A lower bound from overlapping impurity models for a 16-site piece of the square lattice in the Hubbard model

The sites, with one orbital each, lie on a square grid:

     1   2   3
 4   5   6   7   8
 9      10      11
12  13  14  15  16

The 19 nearest-neighbour bonds are 1–2–3, 4–5–6–7–8, 12–13–14–15–16, 1–5, 2–6, 3–7, 4–9, 6–10, 8–11, 9–12, 10–14 and 11–16. The Hamiltonian is H = −t Σ hᵢⱼ + U Σ nᵢ↑nᵢ↓, where hᵢⱼ = Σσ (c†ᵢσ cⱼσ + h.c.) hops along a bond. Here t = 1 and U = 3, so energies are in units of t.

We bound E₀, the lowest energy of this finite lattice model with 14 electrons, by writing H as small impurity models plus free electrons.

Bounds are rounded outwards (lower ones down, upper ones up). Gaps and their percentages come from the printed numbers.

The one-electron levels are ±2.678, ±1.984, ±1.802, ±1.456, ±1.247, ±0.865, ±0.445 and ±0.149, so 14 free electrons close a shell below a gap of 0.296. The best determinant found, which breaks spin symmetry with |n↑ − n↓| up to 0.60, gives −12.114 and a matrix-product state of bond dimension 320 gives E₀ ≤ −13.916. The difference, 1.802, serves as the correlation energy.

Let P be the spin-summed density matrix of free electrons at a temperature τ. For τ = 0.7, the best of seven tried for single sites, the chemical potential is −0.35 and the occupations, each rounded from its full value, are 1.93, 1.82, 1.78, 1.66, 1.57, 1.35, 1.07, 0.86, 0.66, 0.49, 0.30, 0.19, 0.14, 0.09, 0.07 and 0.03. In P, site i is tied to just one other orbital, its bath fᵢ ∝ Σ Pᵢⱼcⱼ over j ≠ i. Since 3n↑n↓ = 1.5(n − 1)² + 1.5(n − 1), we take from H, for each site, the two-orbital piece 1.5(nᵢ − 1)² − vΣσ(c†ᵢσfᵢσ + h.c.) + a(nᵢ − 1) + b(Σσ f†ᵢσfᵢσ − 1), with fᵢ normalized. What remains has no interaction, and the lowest energies of all the parts add up to a lower bound, although the fᵢ overlap. A piece's lowest energy is taken over all electron numbers. Below, fᵢ is row i of 100P, rounded and without its smallest entries, for the first of the equivalent sites; v, a and b are tuned; and the slack is the piece's mean in the symmetry-averaged trial state less its bound.

sites | fᵢ ∝ | v | a | b | energy ≥ | slack
1, 3 | 44c₂ + 43c₅ − 11c₇ − 7c₁₀ + 5c₆ + 4c₄ − 4c₉ + 2c₃ − 2c₈ | 0.44 | 0.92 | 0.26 | −0.4489 | 0.150
2 | 44c₁ + 44c₃ + 32c₆ − 7c₄ − 7c₈ + 5c₅ + 5c₇ − 3c₁₄ + 2c₁₀ | 0.55 | 0.82 | 0.27 | −0.6140 | 0.150
4, 8 | 49c₉ + 46c₅ − 7c₂ + 5c₁₂ − 5c₁₃ + 4c₁ + 3c₆ − 3c₁₀ − 2c₃ − 2c₇ − 2c₁₄ | 0.51 | 0.91 | 0.32 | −0.5526 | 0.124
5, 7 | 46c₄ + 43c₁ + 36c₆ − 11c₃ + 5c₂ + 4c₉ − 4c₁₂ + 3c₁₀ − 3c₁₄ − 2c₈ − 2c₁₃ | 0.62 | 0.9 | 0.4 | −0.7271 | 0.130
6 | 44c₁₀ + 36c₅ + 36c₇ + 32c₂ + 5c₁ + 5c₃ − 4c₁₃ − 4c₁₅ + 3c₄ + 3c₈ − 3c₉ − 3c₁₁ + 3c₁₄ | 0.61 | 0.91 | 0.42 | −0.7088 | 0.140
9, 11 | 49c₄ + 48c₁₂ + 5c₁₃ − 4c₁ + 4c₅ − 4c₁₄ − 3c₆ − 2c₁₀ | 0.55 | 0.89 | 0.36 | −0.6116 | 0.123
10 | 45c₁₄ + 44c₆ − 7c₁ − 7c₃ − 4c₁₂ + 4c₁₃ + 4c₁₅ − 4c₁₆ − 3c₄ + 3c₅ + 3c₇ − 3c₈ + 2c₂ − 2c₉ − 2c₁₁ | 0.56 | 0.87 | 0.15 | −0.6552 | 0.122
12, 16 | 49c₁₃ + 48c₉ + 5c₄ − 5c₁₅ − 4c₅ − 4c₁₀ + 4c₁₄ | 0.56 | 0.87 | 0.37 | −0.6250 | 0.100
13, 15 | 49c₁₂ + 44c₁₄ − 5c₄ + 5c₉ − 5c₁₆ − 4c₆ + 4c₁₀ + 4c₁₅ − 2c₅ | 0.47 | 0.9 | 0.29 | −0.4923 | 0.147
14 | 45c₁₀ + 44c₁₃ + 44c₁₅ − 4c₉ − 4c₁₁ + 4c₁₂ + 4c₁₆ − 3c₂ − 3c₅ + 3c₆ − 3c₇ − 2c₄ − 2c₈ | 0.7 | 0.87 | 0.37 | −0.8669 | 0.105

The 16 pieces add up to at least −9.7599. H's one-body matrix less theirs has eigenvalues e = −2.637, −1.960, −1.875, −1.487, −1.416, −1.147, −1.094 (twice), −1.092, −1.091, −1.067, −1.056, −0.983, −0.805, −0.634 and −0.023, and the remainder is Σ e(n − 1) over those orbitals, plus (U/2)(14 − 16) = −3. With 14 electrons Σ e(n − 1) is at least −3.771, so E₀ ≥ −3 − 3.771 − 9.7599 = −16.5309. The 16 pieces' slacks add up to 2.065, which is 79% of the 2.6149 between this and the upper bound. The pieces take so much hopping that the gap at the Fermi level shrinks from 0.296 to almost nothing in the remainder.

With P unrounded, τ sets how far the baths reach. A piece can also be a bond with its baths (orthogonalized to it and each other), any one-body terms and tuned shares of U. Each bound is found and verified in about 0.2 s for sites and 1.5 s for bonds, and gaps are shares of the correlation energy.

τ | neighbours' share of Σ Pᵢⱼ², i ≠ j | E₀ ≥ from 16 sites | gap | E₀ ≥ from 19 bonds | gap
0.1 | 82% | −17.615 | 205% | −15.998 | 116%
0.2 | 86% | −17.170 | 181% | −15.736 | 101%
0.3 | 90% | −16.922 | 167% | −15.566 | 92%
0.5 | 94% | −16.655 | 152% | −15.310 | 77%
0.7 | 97% | −16.539 | 146% | −15.168 | 69%
1 | 99% | −16.559 | 147% | −15.163 | 69%
2 | 99.7% | −16.772 | 158% | −15.350 | 80%

Without baths, the bounds and gaps are −20.956 (391%) for sites, −18.936 (279%) for bonds, −16.917 (167%) for triples and −15.949 (113%) for connected sets of four. At best, −15.163 ≤ E₀ ≤ −13.916. At other U, the best of those temperatures give:

U | best determinant | E₀ ≤ | τ | E₀ ≥ from sites | gap | τ | E₀ ≥ from bonds | gap
2 | −14.825 | −15.787 | 0.5 | −17.651 | 194% | 0.7 | −16.705 | 95%
4 | −10.200 | −12.445 | 1 | −15.670 | 144% | 1 | −13.946 | 67%
8 | −6.660 | −9.122 | 2 | −13.765 | 189% | 1 | −11.382 | 92%